Ground-state phase diagram of the hard-core lattice gas on the checkerboard lattice

The infinite checkerboard lattice consists of the integer points (x, y) with x + y odd, with metric R² = x² + y². Only symmetries that also keep the grid of points with x and y both even count. Each site has an occupation n = 0 or 1, and H = Σ V nᵢnⱼ − Σ μ nᵢ, counting each pair once, with couplings labelled by symmetry class. No two particles may form a pair of class 1 or 2.

class | R² | example | pairs per site
1 | 2 | (1,0) to (0,1) | 2
2 | 4 | (−1,0) to (1,0) | 1
3 | 8 | (−1,0) to (1,2) | 2
4 | 10 | (3,0) to (0,1) | 4

Bound the ground-state energy per site, E₀, for all real V₃, V₄ and μ.

With spatial averages θ = ⟨n⟩ and P = ⟨nᵢnⱼ⟩, the energy per site is E = −μθ + 2V₃P₃ + 4V₄P₄. An inequality that holds in every state of a small cluster can be averaged over all the cluster's symmetry images. That makes it a linear constraint on these moments in any configuration, periodic or not. Below, a, b, c, … are the values on a cluster's sites, in order, and brackets give the classes of their pairs.

On the right triangle a (−2,−1), b (1,0), c (0,1) [bc excluded; ac in class 3; ab in 4], the integer N = b+c−a has ⟨N⟩ = θ and ⟨N²⟩ = 3θ − 2P₃ − 2P₄, so N(N−1) ≥ 0 gives L₁ = θ − P₃ − P₄ ≥ 0.
On the triangle a (0,−1), b (3,0), c (0,1) [ac excluded; ab, bc in 4], (a−b+c)(a−b+c−1) ≥ 0 gives L₂ = θ − 2P₄ ≥ 0.
On the square a (0,−1), b (−1,0), c (1,0), d (0,1) [all pairs excluded], only one particle fits, so L₃ = 1 − 4θ ≥ 0.

These, with the obvious P₃ ≥ 0 and P₄ ≥ 0, enclose a polytope with 5 vertices. As E is linear, its least value at a vertex bounds E₀ from below.

vertex | k with Lₖ = 0 | θ | P₃ | P₄ | E
I | 1, 2 | 0 | 0 | 0 | 0
II | 1, 3 | 1/4 | 1/4 | 0 | (2V₃ − μ)/4
III | 3 | 1/4 | 0 | 0 | −μ/4
IV | 1, 2, 3 | 1/4 | 1/8 | 1/8 | (V₃ + 2V₄ − μ)/4
V | 2, 3 | 1/4 | 0 | 1/8 | (2V₄ − μ)/4

Periodic structures realize these:
I: the empty lattice.
II: particles only at (1,0), with periods (2,2), (2,−2) (4-site √2×√2 cell).
III: particles only where y ≡ 1 mod 4 (4-site cell).
IV: particles only where 3x + y ≡ 1 mod 8 (8-site cell).
V: particles only at (3,0), (−2,1), (0,1), (3,2), with periods (4,4), (4,−4) (16-site 2√2×2√2 cell).

As all 5 are realized, the bound is always exact. A realized vertex is a ground state wherever no adjacent vertex (in brackets) is lower:
I: 2V₃ ≥ μ (II), μ ≤ 0 (III), V₃ + 2V₄ ≥ μ (IV), 2V₄ ≥ μ (V).
II: μ ≥ 2V₃ (I), V₃ ≤ 0 (III), 2V₄ ≥ V₃ (IV).
III: μ ≥ 0 (I), V₃ ≥ 0 (II), V₄ ≥ 0 (V).
IV: μ ≥ V₃ + 2V₄ (I), V₃ ≥ 2V₄ (II), V₃ ≤ 0 (V).
V: μ ≥ 2V₄ (I), V₄ ≤ 0 (III), V₃ ≥ 0 (IV).

The last table starts from the box in which each moment has its own range, and admits the Lₖ by cluster size. It counts the region's vertices and those that a structure realizes. The searches whose results were kept took under 0.01 s, with candidate clusters and inequalities already listed.

inequalities | vertices | realized | relative volume
none | 8 | 1 | 512
up to 3 sites | 5 | 1 | 64.0
up to 4 sites | 5 | 5 | 1.00